Landau levels with both Rashba and Dresselhaus coupling

An electron in the continuum plane has H = ½π² + 0.4(σ_xπ_y − σ_yπ_x) + 0.3(σ_xπ_x − σ_yπ_y) − 0.1σ_z, with π = p + ½(−y, x) for a field B = 1, Pauli matrices σ and ħ = m = e = 1. With n the Landau index, the parity (−1)ⁿσ_z is conserved. Enclose E, the second Landau level of parity +1.

Bounds, including intermediate ones, are rounded outwards (lower ones down, upper ones up). Relative gaps and percentages come from the printed numbers.

The state (n, σ_z) has energy (n + ½) − 0.1σ_z. The Rashba term joins (n, ↑) to (n + 1, ↓), with the squared element 2·1·0.4²(n + 1) = 0.32(n + 1). The Dresselhaus term joins (n, ↓) to (n + 1, ↑), with 0.18(n + 1). The sector is a chain with energies aᵢ and bonds bᵢ from i to i + 1:
i | n, spin | aᵢ | bᵢ²
0 | 0, ↑ | 0.4 | 0.32
1 | 1, ↓ | 1.6 | 0.36
2 | 2, ↑ | 2.4 | 0.96
3 | 3, ↓ | 3.6 | 0.72
4 | 4, ↑ | 4.4 | 1.6
5 | 5, ↓ | 5.6 | 1.08
6 | 6, ↑ | 6.4 | 2.24
7 | 7, ↓ | 7.6 | 1.44
8 | 8, ↑ | 8.4 | 2.88
9 | 9, ↓ | 9.6 | 1.8

Cutting the chain gives upper bounds. For lower bounds, Cauchy–Schwarz trades each bond b of the tail for shifts −w and −b²/w of its two sites. If the tail then stays above ε, there are at most as many levels below ε as negative pivots dᵢ = aᵢ − ε − bᵢ²/dᵢ₊₁.

Keep 4 sites, with w alternating between 0.28 and 0.41 from b₃ on. Site 4 becomes 4.4 − 0.41 − 0.72/0.28 ≥ 1.418, and site 5 becomes 5.6 − 0.28 − 1.6/0.41 ≥ 1.417. Every two sites these rise by 0.71 and 0.44. At ε = 1.330:
  d₃ = 2.27 − 0.28 ≈ 1.99
  d₂ = 1.07 − 0.96/1.99 ≈ 0.58759
  d₁ = 0.27 − 0.36/0.58759 ≈ −0.34267
  d₀ = −0.93 + 0.32/0.34267 ≈ 0.0038
With one negative pivot, E ≥ 1.330. The plain cut at ε = 1.354 has
  d₃ = 2.246
  d₂ = 1.046 − 0.96/2.246 ≈ 0.618573
  d₁ = 0.246 − 0.36/0.618573 ≈ −0.33598
  d₀ = −0.954 + 0.32/0.33598 ≈ −0.0016
With two negative pivots, E ≤ 1.354.

Keep 8 sites, with w alternating between 0.22 and 0.36 from b₇ on. Site 8 becomes 8.4 − 0.36 − 1.44/0.22 ≥ 1.49454545, and site 9 becomes 9.6 − 0.22 − 2.88/0.36 ≥ 1.38000000. Every two sites these rise by 0.36 and 0.22. At ε = 1.33152807:
  d₇ = 6.26847193 − 0.22 ≈ 6.0484719
  d₆ = 5.06847193 − 2.24/6.0484719 ≈ 4.69813046
  d₅ = 4.26847193 − 1.08/4.69813046 ≈ 4.038593256
  d₄ = 3.06847193 − 1.6/4.038593256 ≈ 2.6722943754
  d₃ = 2.26847193 − 0.72/2.6722943754 ≈ 1.999040536
  d₂ = 1.06847193 − 0.96/1.999040536 ≈ 0.588241548
  d₁ = 0.26847193 − 0.36/0.588241548 ≈ −0.3435215635
  d₀ = −0.93152807 + 0.32/0.3435215635 ≈ 0.000000061
With one negative pivot, E ≥ 1.33152807. The plain cut at ε = 1.33152867 has
  d₇ = 6.26847133
  d₆ = 5.06847133 − 2.24/6.268471 ≈ 4.7111274
  d₅ = 4.26847133 − 1.08/4.7111274 ≈ 4.03922684
  d₄ = 3.06847133 − 1.6/4.03922684 ≈ 2.672355919
  d₃ = 2.26847133 − 0.72/2.672355919 ≈ 1.9990461405
  d₂ = 1.06847133 − 0.96/1.9990461405 ≈ 0.5882422945
  d₁ = 0.26847133 − 0.36/0.5882422945 ≈ −0.343521387
  d₀ = −0.93152867 + 0.32/0.343521387 ≈ −0.000000060
With two negative pivots, E ≤ 1.33152867.

In exact arithmetic, with gaps relative to the cyclotron energy 1:
sites | first w | lower | upper | relative gap | seconds
2 | 0.68 | 1.28 | 1.83 | 0.55 | 0.03
3 | 0.49 | 1.32 | 1.50 | 0.18 | 0.04
4 | 0.28 | 1.330 | 1.354 | 0.024 | 0.03
5 | 0.4 | 1.3314 | 1.3348 | 0.0034 | 0.04
6 | 0.24 | 1.33151 | 1.33173 | 2.2e-4 | 0.04
8 | 0.22 | 1.33152807 | 1.33152867 | 6.0e-7 | 0.04
10 | 0.21 | 1.33152809331 | 1.33152809412 | 8.1e-10 | 0.04

The eigenstate's weights on sites 0 to 7 are about 0.1372, 0.3722, 0.3872, 0.0930, 0.0094, 9.2e-4, 4.5e-5 and 2.8e-6 (uncertified). They give ⟨σ_z⟩ ≈ 0.068. Second-order perturbation theory from site 1 gives 1.6 + 0.32/1.2 − 0.36/0.8 ≈ 1.4167, which is above the best upper bound by 8.5% of 1.

The first three levels of each parity:
parity | level | lower | upper
+1 | 1 | 0.14772 | 0.14773
+1 | 2 | 1.33152 | 1.33153
+1 | 3 | 2.21471 | 2.21472
−1 | 1 | 0.35444 | 0.35445
−1 | 2 | 1.16153 | 1.16154
−1 | 3 | 2.28140 | 2.28141
The ground level has parity +1, and the first gap lies between 0.20671 and 0.20673, against 0.2 without spin–orbit coupling.